Casimir inequalities for the spin-1 Heisenberg diamond chain

Each cell n ∈ ℤ has spins aₙ, bₙ and cₙ of length 1 (ħ = 1), and

H = Σₙ [2 (aₙ·bₙ + aₙ·cₙ + bₙ·aₙ₊₁ + cₙ·aₙ₊₁) + bₙ·cₙ].

Bound the ground-state energy per cell, e, in exact rationals by adding angular momenta.

Bounds and percentage ranges are rounded outwards (lower ends down, upper ends up), but a fraction's decimal after ≈ is rounded to the nearest. The gap and percentages come from the printed bounds.

Averaged over n, let x = ⟨aₙ·bₙ + aₙ·cₙ + bₙ·aₙ₊₁ + cₙ·aₙ₊₁⟩/4 and y = ⟨bₙ·cₙ⟩, so that e = 8x + y. A block here is two groups of spins, with one coupling inside each and one between them. The pairs in a group of total length A add up to [A(A + 1) − Σs(s + 1)]/2, and groups of lengths A ≥ B have a scalar product in [−B(A + 1), AB]. A block's lowest level, averaged over its images under the lattice's symmetries, is a linear inequality on the means, and a linear program combines these.

Single bonds give x ≥ −2 and y ≥ −2, so e ≥ −16 − 2 = −18.

Blocks of three spins:
- a₁·(b₁ + c₁) ≥ −1×(2 + 1), so x ≥ −3/2 (the last optimum had −2).
- With b₁ + c₁ of length 0, 1 or 2, 2 a₁·(b₁ + c₁) + b₁·c₁ is at least 0 − 2 = −2, −4 − 1 = −5 or −6 + 1 = −5, so 4x + y ≥ −5 (was −10).
Then e = 4x + (4x + y) ≥ −6 − 5 = −11. An optimal point is x = −3/2, y = 1.

Blocks of four spins:
- a₂·(b₁ + c₁ + b₂) ≥ −1×(3 + 1), so x ≥ −4/3 (was −3/2).
- With b₁ + c₁ of length 0, 1 or 2, 2 (a₁ + a₂)·(b₁ + c₁) + 3 b₁·c₁ is at least 0 − 6 = −6, −6 − 3 = −9 or −12 + 3 = −9, so 8x + 3y ≥ −9.
Then e = (16/3)x + (1/3)(8x + 3y) ≥ −64/9 − 3 = −91/9 ≈ −10.1111. An optimal point is x = −4/3, y = 5/9.

Blocks of five spins:
- a₂·(b₁ + c₁ + b₂ + c₂) ≥ −1×(4 + 1), so x ≥ −5/4 (was −4/3).
Then e = (16/3)x + (1/3)(8x + 3y) ≥ −20/3 − 3 = −29/3 ≈ −9.6667. An optimal point is x = −5/4, y = 1/3. Such blocks of six gain nothing in x and y alone.

Bring in the uncoupled p = ⟨bₙ·cₙ₊₁ + cₙ·bₙ₊₁⟩/2 and q = ⟨bₙ·bₙ₊₁ + cₙ·cₙ₊₁⟩/2, which must cancel in the end:
- With b₁ + c₁ + b₂ + c₂ of length 0, 1, 2, 3 or 4, 4 a₂·(b₁ + c₁ + b₂ + c₂) + b₁·c₁ + b₁·b₂ + b₁·c₂ + c₁·b₂ + c₁·c₂ + b₂·c₂ is at least −4, −11, −13, −14 or −14, so 8x + y + p + q ≥ −7.
- With b₁ + c₁ and b₂ + c₂ of lengths (0, 0), (0, 1), (0, 2), (1, 0), (1, 1), (1, 2), (2, 0), (2, 1) or (2, 2), −3 (b₁ + c₁)·(b₂ + c₂) + b₁·c₁ + 3 b₂·c₂ is at least −8, −5, 1, −7, −7, −4, −5, −8 or −8, so 2y − 3p − 3q ≥ −4.
Then e = (16/5)x + (3/5)(8x + y + p + q) + (1/5)(2y − 3p − 3q) ≥ −4 − 21/5 − 4/5 = −9. An optimal point is x = −5/4, y = 1, p = 1, q = 1.

All two-group blocks of up to six among seven consecutive spins (ordered a₁, b₁, c₁, a₂, …), with 9 unknowns, stay at −9. The uncoupled p and q were picked with hindsight, by trying subsets of the means in this program's certificate.

From above, take products of blocks in which two groups at full length are coupled to their least total spin. The projection theorem gives the moments, and a bond between blocks has their product. Periods of 1, 2 and 3 cells were searched.
- Single spins, repeated every cell: point a₁ up and b₁, c₁ down. Then x = −1 and y = 1, so e ≤ −7.
- Pairs: nothing lower was found.
- Up to five spins, repeated every two cells: couple b₁ + c₁ + b₂ + c₂ (spin 4) with a₂ to total spin 3, pointing down, so that, for example, ⟨b₁·a₂⟩ = −5/4, ⟨bᶻ₁⟩ = −15/16 and ⟨aᶻ₂⟩ = 3/4; point a₁ up. Then x = (−4×15/16 − 4×5/4)/8 = −35/32 and y = 1, so e ≤ −31/4 = −7.75.

Numerically, weighted clusters of 8 spins certify e ≥ −8.889 (0.2 s for the best cluster tried), and a matrix-product state of bond dimension 32 certifies e ≤ −8.787 (1 s). The gap between the rational bounds −9 and −31/4 is 1.25, about 14% of |e| ≈ 8.787. By the numerical bounds, the rational lower bound's own error is 8 to 18% of that gap.

The matrix-product state has x = −1.2235, y = 1.0000, p = 0.9166 and q = 0.9166 (uncertified). Its excess over −9, which includes its own error, is the sum of each inequality's slack times its multiplier:

inequality | slack | multiplier | product
x ≥ −5/4 | 0.0265 | 16/5 | 0.0848
8x + y + p + q ≥ −7 | 0.0452 | 3/5 | 0.0271
2y − 3p − 3q ≥ −4 | 0.5004 | 1/5 | 0.1001

These products, from the rounded means, add up to 0.2120.

With coupling J on the y bonds, e = 8x + Jy. Keep to coupled pairs. Other blocks then matter too:
- With b₁ + c₁ of length 0, 1 or 2, (a₁ + a₂)·(b₁ + c₁) + 3 b₁·c₁ is at least 0 − 6 = −6, −3 − 3 = −6 or −6 + 3 = −3, so 4x + 3y ≥ −6.

J | optimal x, y | e ≥
0 to 3 | −5/4, 1/3 | −10 + (1/3)J
3 to 6 | −3/4, −1 | −6 − J
6 to 8 | 0, −2 | −2J